Temple and Schur bounds for Cr₄ as an open chain of 4

All 4 sites are Cr³⁺ (s = 3/2). H = Σ J Sᵢ·Sⱼ over 3 bonds (model values, cm⁻¹):
J = 10 on 1–2, 2–3
J = 9 on 3–4
Bound E(S), the lowest energy of total spin S, and find the ground state's spin.

Bounds are rounded outwards (lower ones down, upper ones up), and the squared elements w and the terms of Schur's sum are rounded up. Errors and differences come from the printed numbers.

With S(…) summing spins, H is H₀ = 10 S(1,3)·S₂ plus V = 9 S₃·S₄. If S(1,3) and S(1,2,3) have spins a and b, H₀ has Kambe's levels ε = −5 a(a+1) + 5 b(b+1) − 18.75. Also 9 S₃·S₄ ≥ −9×(3/2)×(3/2 + 1) = −33.75.

By Weyl, a sector's nth level is at least its nth ε − 33.75; ρ is this bound for n = 2. Its first Kambe state has ⟨H⟩ = η ≥ E, where each bond of V adds J × projection factors × the dot product of the groups it joins. V's squared elements w to other states follow from 6j symbols, and only nonzero ones are listed. Temple gives E ≥ η − Σw/(ρ − η) if η < ρ. The Schur complement gives E ≥ L if L < ρ and Σ w/(ε − 33.75 − L) ≤ η − L.

S = 0, 4 multiplets: (a, b) = (3, 3/2) at ε = −60, (2, 3/2) at −30, (1, 3/2) at −10, (0, 3/2) at 0.
  η = −60 + 9×(4/5)×(−15/4) = −87, and ρ = −63.75.
  To (2, 3/2) at −30: w = 9²×63/80 < 63.79
  Temple: E ≥ −87 − 63.79/23.25 ≥ −89.75.
  Schur: L = −89.48 works, as 63.79/25.73 ≤ 2.48 ≤ 2.48.

S = 1, 9 multiplets: (a, b) = (3, 3/2) at ε = −60, (2, 1/2) at −45, (3, 5/2) at −35, (2, 3/2) at −30, …
  η = −60 + 9×(4/5)×(−11/4) = −79.8, and ρ = −78.75.
  To (2, 1/2) at −45: w = 9²×7/8 = 70.875
  To (3, 5/2) at −35: w = 9²×9/25 = 29.16
  To (2, 3/2) at −30: w = 9²×847/2000 < 34.31
  To (2, 5/2) at −5: w = 9²×9/1000 = 0.729
  Temple: E ≥ −79.8 − 135.074/1.05 ≥ −208.45, worse than Weyl's −93.75.
  Schur: L = −89.3 works, as 70.875/10.55 + 29.16/20.55 + 34.31/25.55 + 0.729/50.55 ≤ 6.719 + 1.419 + 1.343 + 0.015 = 9.496 ≤ 9.5.

S = 2, 11 multiplets: (a, b) = (3, 3/2) at ε = −60, (2, 1/2) at −45, (3, 5/2) at −35, (2, 3/2) at −30, …
  η = −60 + 9×(4/5)×(−3/4) = −65.4, and ρ = −78.75.
  To (2, 1/2) at −45: w = 9²×63/40 < 127.6
  To (3, 5/2) at −35: w = 9²×21/25 = 68.04
  To (2, 3/2) at −30: w = 9²×63/2000 = 2.5515
  To (2, 5/2) at −5: w = 9²×21/1000 = 1.701
  Temple fails, as η ≥ ρ.
  Schur: L = −86.31 works, as 127.6/7.56 + 68.04/17.56 + 2.5515/22.56 + 1.701/47.56 ≤ 16.879 + 3.875 + 0.114 + 0.036 = 20.904 ≤ 20.91.

S = 3, 10 multiplets: (a, b) = (3, 3/2) at ε = −60, (3, 5/2) at −35, (2, 3/2) at −30, (1, 3/2) at −10, …
  η = −60 + 9×(4/5)×(9/4) = −43.8, and ρ = −68.75.
  To (3, 5/2) at −35: w = 9²×24/25 = 77.76
  To (2, 3/2) at −30: w = 9²×567/2000 < 22.97
  To (2, 5/2) at −5: w = 9²×3/125 = 1.944
  Temple fails, as η ≥ ρ.
  Schur: L = −71.85 works, as 77.76/3.1 + 22.97/8.1 + 1.944/33.1 ≤ 25.084 + 2.836 + 0.059 = 27.979 ≤ 28.05.

Diagonalization certifies −88.5108 ≤ E(0) ≤ −88.5107. Errors from that upper end, relative to η − E ≈ −87 + 88.5107 = 1.5107, with Schur and Ritz keeping the lowest Kambe states exactly:
  Weyl: ≥ −93.75 (347%)
  Temple: ≥ −89.75 (82%)
  1 state: ≥ −89.48 (64%), ≤ −87 (100%)
  2 states: ≥ −88.567 (3.7%), ≤ −88.420 (6.0%)
  3 states: ≥ −88.5146 (0.26%), ≤ −88.5051 (0.37%)
Second-order perturbation theory, −87 − 63.79/30 ≈ −89.13, is too low by 41% of η − E.

For other spins Weyl gives E(4) ≥ −68.75 from (3, 5/2), E(5) ≥ −33.75 from (3, 7/2), E(6) ≥ 11.25 from (3, 9/2). That leaves S = 0 and 1 open. With every sector diagonalized, E(0) ≤ −88.5107 and any other spin has E ≥ −84.058, so 0 is lowest, by at least 4.4527 cm⁻¹.